From DQG towards DQG+T1+T2, one inequality at a time: HCPH⁺, (4e, 4o)

The model geometry is planar Cs, with these bond lengths in Å: C–P 1.55; C–H1 1.07; P–H2 1.38. Angles: H1–C–P 159°, H2–P–C 150°. Dihedral: H1–C–P–H2 180°. H is the Coulomb Hamiltonian of 4 electrons in the 4 natural orbitals of a ¹A′ CASSCF/cc-pVDZ solution, with 9 inner orbitals (8 a′, 1 a″) kept full. This finite model is defined by its integrals in double precision, and its lower bounds say nothing about the continuum.

Orbitals (Cs labels; main atomic weights):
1 (a″): π(C–P); P 3p 53%, C 2p 46%
2 (a′): in-plane π(C–P); P 3p 50%, C 2p 37%
3 (a′): in-plane π*(C–P); C 2p 57%, P 3p 31%
4 (a″): π*(C–P); C 2p 53%, P 3p 46%

The determinant Φ with occupations |2200⟩ lies at −379.3279 hartree. E is H's lowest singlet eigenvalue, in millihartree (mEh) from there, and −E will be called the correlation energy. Starting from the DQG lower bound, how much does each short violated inequality of type T1 or T2 buy?

Energy bounds are rounded outwards (lower ones down, upper ones up). The gaps and percentages that follow come from the printed numbers.

⟨H⟩ is linear in the one- and two-electron density matrices (the moments), so its minimum under conditions that every state obeys is a lower bound, here certified in interval arithmetic. The minimizing moments are called the optimum. With annihilators a, occupations n = a†a and their total N, ⟨B†B⟩ ≥ 0 for any linear combination B of monomials aa (D), a†a† (Q) or a†a (G). For aaa (T1) or a†aa (T2), the three-electron terms cancel in ⟨B†B + BB†⟩ ≥ 0. The moments are spin-invariant, and obey the sum rules ⟨X(N − 4)⟩ = ⟨XS_z⟩ = 0 for X = 1 or a†a.

Full CI (12 ¹A′ functions) gives a state Ψ with the leading weights |2200⟩ 0.891, |2020⟩ 0.042, |1111⟩ 0.032, |0202⟩ 0.028, |0022⟩ 0.0047, |2002⟩ 0.0014 and occupations 1.901, 1.871, 0.127, 0.101. Ψ proves E ≤ −85.551 and is numerically exact, so a lower bound's gap to that is its own slack. DQG gives E ≥ −89.76, a gap of 4.9% of the correlation energy, and DQG+T1+T2 gives E ≥ −86.618 (1.2%, in 0.07 s). Each step below finds a few monomials that expose a violation in the last optimum, imposes the condition on all their combinations (a small block of its matrix), and minimizes again. Progress is given as a share of the way from DQG to DQG+T1+T2. Moments are uncertified, and those of the DQG optimum include the occupations 1.888, 1.859, 0.141, 0.112.

Step 1. The optimum violates T1 on orbitals 1 [π(C–P)], 2 [in-plane π(C–P)], 3 [in-plane π*(C–P)] and 4 [π*(C–P)]. Take B₁ = a₃↓a₂↑a₁↑ and B₂ = a₄↑a₁↓a₁↑ (braces are anticommutators).
rounded mean of | Ψ | DQG
{B₁†, B₁} = n₁↑n₂↑n₃↓ + (1−n₁↑)(1−n₂↑)(1−n₃↓) = 1 − n₁↑ − n₂↑ − n₃↓ + n₁↑n₂↑ + n₁↑n₃↓ + n₂↑n₃↓ | 0.004 | 0.003
{B₂†, B₂} = n₁↑n₁↓n₄↑ + (1−n₁↑)(1−n₁↓)(1−n₄↑) | 0.002 | −0.001
{B₁†, B₂} = [n₁↑ + (1−n₁↑)]a†₂↑a†₃↓a₄↑a₁↓ = a†₂↑a†₃↓a₄↑a₁↓ | −0.003 | −0.006
The last column's −0.001 for B₂ is already impossible, and the cross term makes it worse. For B = B₁ + B₂, ⟨B†B + BB†⟩ = 0.003 − 0.001 − 2×0.006 = −0.010, against 0.000 in Ψ. Then E ≥ −89.25, up by 0.51, and 16% of the way.

Step 2. The optimum violates T1 on orbitals 1 [π(C–P)], 2 [in-plane π(C–P)] and 3 [in-plane π*(C–P)]. Take B₁ = a₃↑a₂↑a₁↓ and B₂ = a₃↓a₂↑a₁↑.
rounded mean of | Ψ | after step 1
{B₁†, B₁} = n₁↓n₂↑n₃↑ + (1−n₁↓)(1−n₂↑)(1−n₃↑) = 1 − n₁↓ − n₂↑ − n₃↑ + n₁↓n₂↑ + n₁↓n₃↑ + n₂↑n₃↑ | 0.007 | 0.002
{B₂†, B₂} = n₁↑n₂↑n₃↓ + (1−n₁↑)(1−n₂↑)(1−n₃↓) | 0.004 | 0.002
{B₁†, B₂} = [n₂↑ + (1−n₂↑)]a†₁↓a†₃↑a₃↓a₁↑ = a†₁↓a†₃↑a₃↓a₁↑ | 0.005 | 0.008
In the last column the cross term's size exceeds the Cauchy–Schwarz limit √(0.002×0.002) = 0.002. For B = B₁ − B₂, ⟨B†B + BB†⟩ = 0.002 + 0.002 − 2×0.008 = −0.012, against 0.001 in Ψ. Then E ≥ −88.98, up by 0.27, and 25% of the way.

Step 3. The optimum violates T1 on orbitals 2 [in-plane π(C–P)], 3 [in-plane π*(C–P)] and 4 [π*(C–P)]. Take B₁ = a₄↓a₃↑a₂↑ and B₂ = a₄↑a₃↑a₂↓.
rounded mean of | Ψ | after step 2
{B₁†, B₁} = n₂↑n₃↑n₄↓ + (1−n₂↑)(1−n₃↑)(1−n₄↓) = 1 − n₂↑ − n₃↑ − n₄↓ + n₂↑n₃↑ + n₂↑n₄↓ + n₃↑n₄↓ | 0.0067 | 0.0045
{B₂†, B₂} = n₂↓n₃↑n₄↑ + (1−n₂↓)(1−n₃↑)(1−n₄↑) | 0.0041 | 0.0028
{B₁†, B₂} = [n₃↑ + (1−n₃↑)]a†₂↑a†₄↓a₄↑a₂↓ = a†₂↑a†₄↓a₄↑a₂↓ | 0.0052 | 0.0075
In the last column the cross term's size exceeds the Cauchy–Schwarz limit √(0.0045×0.0028) = 0.0035. For B = B₁ − B₂, ⟨B†B + BB†⟩ = 0.0045 + 0.0028 − 2×0.0075 = −0.0077, against 0.0004 in Ψ. Then E ≥ −88.57, up by 0.41, and 38% of the way.

Step 4. The optimum violates T1 on orbitals 1 [π(C–P)], 2 [in-plane π(C–P)], 3 [in-plane π*(C–P)] and 4 [π*(C–P)]. Take B₁ = a₃↓a₃↑a₁↑ and B₂ = a₄↑a₃↑a₂↓.
rounded mean of | Ψ | after step 3
{B₁†, B₁} = n₁↑n₃↑n₃↓ + (1−n₁↑)(1−n₃↑)(1−n₃↓) = 1 − n₁↑ − n₃↑ − n₃↓ + n₁↑n₃↑ + n₁↑n₃↓ + n₃↑n₃↓ | 0.0700 | 0.0775
{B₂†, B₂} = n₂↓n₃↑n₄↑ + (1−n₂↓)(1−n₃↑)(1−n₄↑) | 0.0041 | 0.0046
{B₁†, B₂} = [n₃↑ + (1−n₃↑)]a†₁↑a†₃↓a₄↑a₂↓ = a†₁↑a†₃↓a₄↑a₂↓ | 0.0169 | 0.0223
In the last column the cross term's size exceeds the Cauchy–Schwarz limit √(0.0775×0.0046) = 0.0189. For B = B₁ − 3B₂, ⟨B†B + BB†⟩ = 0.0775 + 9×0.0046 − 6×0.0223 = −0.0149, against 0.0055 in Ψ. Then E ≥ −88.12, up by 0.45, and 52% of the way.

Step 5. The optimum violates T1 on orbitals 1 [π(C–P)], 2 [in-plane π(C–P)], 3 [in-plane π*(C–P)] and 4 [π*(C–P)]. Take B₁ = a₃↓a₃↑a₁↑ and B₂ = a₄↑a₃↓a₂↑.
rounded mean of | Ψ | after step 4
{B₁†, B₁} = n₁↑n₃↑n₃↓ + (1−n₁↑)(1−n₃↑)(1−n₃↓) = 1 − n₁↑ − n₃↑ − n₃↓ + n₁↑n₃↑ + n₁↑n₃↓ + n₃↑n₃↓ | 0.0700 | 0.0777
{B₂†, B₂} = n₂↑n₃↓n₄↑ + (1−n₂↑)(1−n₃↓)(1−n₄↑) | 0.0213 | 0.0229
{B₁†, B₂} = −[n₃↓ + (1−n₃↓)]a†₁↑a†₃↑a₄↑a₂↑ = −a†₁↑a†₃↑a₄↑a₂↑ | −0.0384 | −0.0433
In the last column the cross term's size exceeds the Cauchy–Schwarz limit √(0.0777×0.0229) = 0.0422. For B = B₁ + 2B₂, ⟨B†B + BB†⟩ = 0.0777 + 4×0.0229 − 4×0.0433 = −0.0039, against 0.0016 in Ψ. Then E ≥ −88.05, up by 0.07, and 54% of the way.

Step 6. The optimum violates T1 on orbitals 1 [π(C–P)], 2 [in-plane π(C–P)], 3 [in-plane π*(C–P)] and 4 [π*(C–P)]. Take B₁ = a₄↑a₃↓a₁↑ and B₂ = a₃↓a₃↑a₂↑.
rounded mean of | Ψ | after step 5
{B₁†, B₁} = n₁↑n₃↓n₄↑ + (1−n₁↑)(1−n₃↓)(1−n₄↑) = 1 − n₁↑ − n₃↓ − n₄↑ + n₁↑n₃↓ + n₁↑n₄↑ + n₃↓n₄↑ | 0.0067 | 0.0071
{B₂†, B₂} = n₂↑n₃↑n₃↓ + (1−n₂↑)(1−n₃↑)(1−n₃↓) | 0.0022 | 0.0015
{B₁†, B₂} = −[n₃↓ + (1−n₃↓)]a†₁↑a†₄↑a₃↑a₂↑ = −a†₁↑a†₄↑a₃↑a₂↑ | −0.0038 | −0.0042
In the last column the cross term's size exceeds the Cauchy–Schwarz limit √(0.0071×0.0015) = 0.0033. For B = B₁ + 2B₂, ⟨B†B + BB†⟩ = 0.0071 + 4×0.0015 − 4×0.0042 = −0.0037, against 0.0003 in Ψ. Then E ≥ −87.96, up by 0.09, and 57% of the way.

Step 7. The optimum violates T1 on orbitals 1 [π(C–P)], 2 [in-plane π(C–P)], 3 [in-plane π*(C–P)] and 4 [π*(C–P)]. Take B₁ = a₃↓a₃↑a₁↑, B₂ = a₄↑a₃↑a₂↓ and B₃ = a₄↑a₁↓a₁↑.
rounded mean of | Ψ | after step 6
{B₁†, B₁} = n₁↑n₃↑n₃↓ + (1−n₁↑)(1−n₃↑)(1−n₃↓) = 1 − n₁↑ − n₃↑ − n₃↓ + n₁↑n₃↑ + n₁↑n₃↓ + n₃↑n₃↓ | 0.0700 | 0.0752
{B₂†, B₂} = n₂↓n₃↑n₄↑ + (1−n₂↓)(1−n₃↑)(1−n₄↑) | 0.0041 | 0.0059
{B₃†, B₃} = n₁↑n₁↓n₄↑ + (1−n₁↑)(1−n₁↓)(1−n₄↑) | 0.0022 | 0.0023
{B₁†, B₂} = [n₃↑ + (1−n₃↑)]a†₁↑a†₃↓a₄↑a₂↓ = a†₁↑a†₃↓a₄↑a₂↓ | 0.0169 | 0.0210
{B₁†, B₃} = [n₁↑ + (1−n₁↑)]a†₃↑a†₃↓a₄↑a₁↓ = a†₃↑a†₃↓a₄↑a₁↓ | 0.0004 | 0.0003
{B₂†, B₃} = [n₄↑ + (1−n₄↑)]a†₂↓a†₃↑a₁↓a₁↑ = a†₂↓a†₃↑a₁↓a₁↑ | 0.0000 | 0.0017
For B = B₁ − 3B₂ + 2B₃, the last column gives ⟨B†B + BB†⟩ = 0.0752 + 9×0.0059 + 4×0.0023 − 6×0.0210 + 4×0.0003 − 12×0.0017 = −0.0077, against 0.0159 in Ψ. Then E ≥ −87.95, up by 0.01, and 58% of the way.

Step 8. The optimum violates T1 on orbitals 1 [π(C–P)], 2 [in-plane π(C–P)], 3 [in-plane π*(C–P)] and 4 [π*(C–P)]. Take B₁ = a₄↑a₃↓a₃↑, B₂ = a₃↑a₂↓a₁↑ and B₃ = a₄↑a₁↓a₁↑.
rounded mean of | Ψ | after step 7
{B₁†, B₁} = n₃↑n₃↓n₄↑ + (1−n₃↑)(1−n₃↓)(1−n₄↑) = 1 − n₃↑ − n₃↓ − n₄↑ + n₃↑n₃↓ + n₃↑n₄↑ + n₃↓n₄↑ | 0.8958 | 0.8862
{B₂†, B₂} = n₁↑n₂↓n₃↑ + (1−n₁↑)(1−n₂↓)(1−n₃↑) | 0.0213 | 0.0243
{B₃†, B₃} = n₁↑n₁↓n₄↑ + (1−n₁↑)(1−n₁↓)(1−n₄↑) | 0.0022 | 0.0024
{B₁†, B₂} = [n₃↑ + (1−n₃↑)]a†₃↓a†₄↑a₂↓a₁↑ = a†₃↓a†₄↑a₂↓a₁↑ | −0.1043 | −0.1123
{B₁†, B₃} = [n₄↑ + (1−n₄↑)]a†₃↑a†₃↓a₁↓a₁↑ = a†₃↑a†₃↓a₁↓a₁↑ | −0.0290 | −0.0195
{B₂†, B₃} = [n₁↑ + (1−n₁↑)]a†₂↓a†₃↑a₄↑a₁↓ = a†₂↓a†₃↑a₄↑a₁↓ | 0.0068 | 0.0076
For B = B₁ + 9B₂ − 18B₃, the last column gives ⟨B†B + BB†⟩ = 0.8862 + 81×0.0243 + 324×0.0024 − 18×0.1123 + 36×0.0195 − 324×0.0076 = −0.1497, against 0.2973 in Ψ. Then E ≥ −87.89, up by 0.06, and 60% of the way.

Some later steps, taken in the same way:
step | type | the block's lowest eigenvalue | E ≥ | of the way | gap over −E
10 | T1 | −0.00038 | −87.87 | 60% | 2.7%
15 | T1 | −0.00012 | −87.85 | 61% | 2.7%
20 | T1 | −0.000062 | −87.82 | 62% | 2.7%
30 | T1 | −0.000048 | −87.81 | 62% | 2.6%
40 | T1 | −0.000003 | −87.81 | 62% | 2.6%

At step 10, withdrawing the block of step 1, 2, 3, 4, 5, 6, 7 or 8 would cost under 0.01, 0.12, under 0.01, under 0.01, under 0.01, under 0.01, 0.01 or 0.07 mEh. After step 40, the whole matrices still have an eigenvalue of −0.00029 in T1 and −0.0042 in T2.